Is there a complete gap above band 1 of an oblique lattice with plane group p2?

An atom in the infinite continuum has H = −∇² + V with

V = −0.8 cos y + 0.6 cos(x + y).

The coordinates are the phases bᵢ·r of the cell's reciprocal basis, so ∇² = ∂x² + 0.5∂x∂y + 1.5∂y², with energies in units of ħ²b₁²/2m. Reciprocal vectors G = (h, j) have integer entries, and |G|² = h² + 0.5hj + 1.5j². Bound Δ = min E₂(k) − max E₁(k), over the whole Brillouin zone of the primitive cell. Γ is the point k = 0.

Bounds are rounded outwards (lower ones down, upper ones up), and squared distances are rounded up. Percentages and bounds on Δ come from the printed numbers, unless marked “before rounding” or “by slope”.

Term by term, V ≥ v = −(0.8×1 + 0.6×1) = −1.4. Treated as separate oscillators (uncertified), the wells give Δ ≈ 0.71.

well at (in units of π) | per primitive cell | V | curvatures κ | quanta √(2κ) | lowest level
(1, 0) | 1 | −1.40 | 0.251, 2.75 | 0.709, 2.35 | 0.13

Symmetry and time reversal leave 1/2 of the zone, a polygon with corners (3/23, −12/23), (−3/23, 12/23), (14/23, −10/23), (9/23, 10/23) and (9/23, −13/23), where |k|² ≤ 12/23. Plane waves up to a cutoff give upper bounds. On the rest H(k) ≥ d(G) = (|G| − |k|max)² − 1.4. If every d exceeds 0.8, subtracting Σ V|G⟩⟨G|V/(d − 0.8) over them (Schur) gives a lower matrix, whose levels below 0.8 are lower bounds at every k. Where a coarse search puts the edges, the two matrices give:

G² up to | waves | least d | E₁ at (1/2, −1/2) | E₂ at (1/2, 0)
4.5 | 13 | (√6 − 0.722)² − 1.4 ≈ 1.6 | [−0.269, 0.013] | [0.049, 0.115]
9 | 27 | (√12 − 0.722)² − 1.4 ≈ 6.1 | [−0.0363, −0.0352] | [0.09972, 0.10003]
18 | 51 | (√19.5 − 0.722)² − 1.4 ≈ 12.2 | [−0.035836, −0.035828] | [0.099865, 0.099866]

With 51 waves, the symmetry points and corners show that Δ ≤ 0.1 + 0.036 = 0.136:

k | levels for V = 0 | E₁ | E₂
Γ | 0, 1 (×2) | [−0.264, −0.263] | [0.668, 0.669]
(1/2, 0) | 1/4 (×2) | [−0.116, −0.115] | [0.099, 0.100]
(0, 1/2) | 3/8 (×2) | [−0.159, −0.158] | [0.552, 0.553]
(1/2, −1/2) | 1/2 (×2) | [−0.036, −0.035] | [0.211, 0.212]
(3/23, −12/23) | 9/23 (×2) | [−0.146, −0.145] | [0.502, 0.503]
(14/23, −10/23) | 12/23 (×3) | [−0.059, −0.058] | [0.242, 0.243]

In between, use that H(k) − |k|² is affine in k. Cut the domain into six cells and freeze the lowest state of each centre. Its energy is at least E₁ and convex in k, so the corners prove E₁ ≤ 0.191:

corners | top Ritz value there
(0, 0), (−3/23, 12/23), (9/23, 10/23) | −0.127, −0.072, 0.039
(3/23, −12/23), (0, 0), (6/23, −1/23) | 0.026, −0.240, −0.181
(3/23, −12/23), (14/23, −10/23), (6/23, −1/23) | −0.033, 0.106, −0.116
(3/23, −12/23), (14/23, −10/23), (9/23, −13/23) | −0.092, 0.089, −0.049
(6/23, −1/23), (0, 0), (9/23, 10/23) | −0.185, −0.230, 0.129
(6/23, −1/23), (14/23, −10/23), (9/23, 10/23) | −0.171, 0.191, 0.166

For E₂, cut the domain afresh, and in each cell add to the lower matrix a large multiple of the projector on the centre's lowest state. That has rank one, so the least eigenvalue μ is still at most E₂. For any point c, μ − |k − c|² is concave in k, so its least value at the corners bounds the whole cell. With rounded entries this gives E₂ ≥ −0.090:

corners | μ there | c | squared distance to c | least difference
(0, 0), (−3/23, 12/23), (9/23, 10/23) | 0.662, 0.455, 0.224 | (0.36, 0.4) | 0.442, 0.233, 0.004 | 0.220
(3/23, −12/23), (0, 0), (9/23, 10/23) | 0.380, 0.665, 0.235 | (0.27, 0) | 0.465, 0.073, 0.325 | −0.090
(3/23, −12/23), (14/23, −10/23), (6/23, −1/23) | 0.490, 0.084, 0.291 | (0.56, −0.38) | 0.246, 0.006, 0.210 | 0.078
(3/23, −12/23), (14/23, −10/23), (9/23, −13/23) | 0.484, 0.143, 0.240 | (14/23, −10/23) | 0.261, 0, 0.087 | 0.143
(6/23, −1/23), (1/2, 0), (9/23, 10/23) | 0.286, 0.070, 0.240 | (0.48, 0.08) | 0.085, 0.010, 0.181 | 0.059
(6/23, −1/23), (14/23, −10/23), (1/2, 0) | 0.244, 0.135, 0.089 | (0.55, −0.18) | 0.092, 0.094, 0.047 | 0.041

Conversely, E₁ ≥ −0.035836 at (1/2, −1/2) and E₂ ≤ 0.099866 at (1/2, 0), so Δ ≤ 0.135702. The slack is the distance to that, as a share of its size. Now bisect the worst cell repeatedly, each half keeping its parent's bound if that is better. Here the corner values and distances aren't rounded. For comparison, the last column uses only that √(E + 1.4) has slope at most 1 in k, with at least as many cells.

cells | max E₁ ≤ | min E₂ ≥ | Δ ≥ | slack | time | Δ ≥, by slope
3 + 3 | 0.312 | −0.117 | −0.429 | 416% | 18 ms | −3.338
6 + 6 | 0.191 | −0.087 | −0.278 | 305% | 50 ms | −2.299
24 + 24 | 0.009 | 0.089 | 0.080 | 41% | 0.2 s | −0.679
100 + 100 | −0.035807 | 0.099862 | 0.135669 | 0.024% | 1.0 s | −0.137

So 0.135669 ≤ Δ ≤ 0.135702, and the gap is complete. Before rounding, the cutoff's uncertainty in the two levels behind the upper bound makes up 24% of this interval. Discarding the cells whose bounds rule them out puts the maximum within 0.037 of (1/2, −1/2) and the minimum within 0.0049 of (1/2, 0), up to symmetry, so the gap is indirect. The oscillator estimate is about 5.2 times the gap.

The same proof at other depths gives:

V scaled by | max E₁ | min E₂ | Δ
0.25 | [0.446, 0.447] | [0.240, 0.241] | [−0.207, −0.205]
0.5 | [0.312, 0.313] | [0.211, 0.212] | [−0.102, −0.100]
0.75 | [0.146, 0.147] | [0.164, 0.165] | [0.017, 0.019]
1 | [−0.035836, −0.035807] | [0.099862, 0.099866] | [0.135669, 0.135702]

The gap opens between 0.5 and 0.75 times this depth.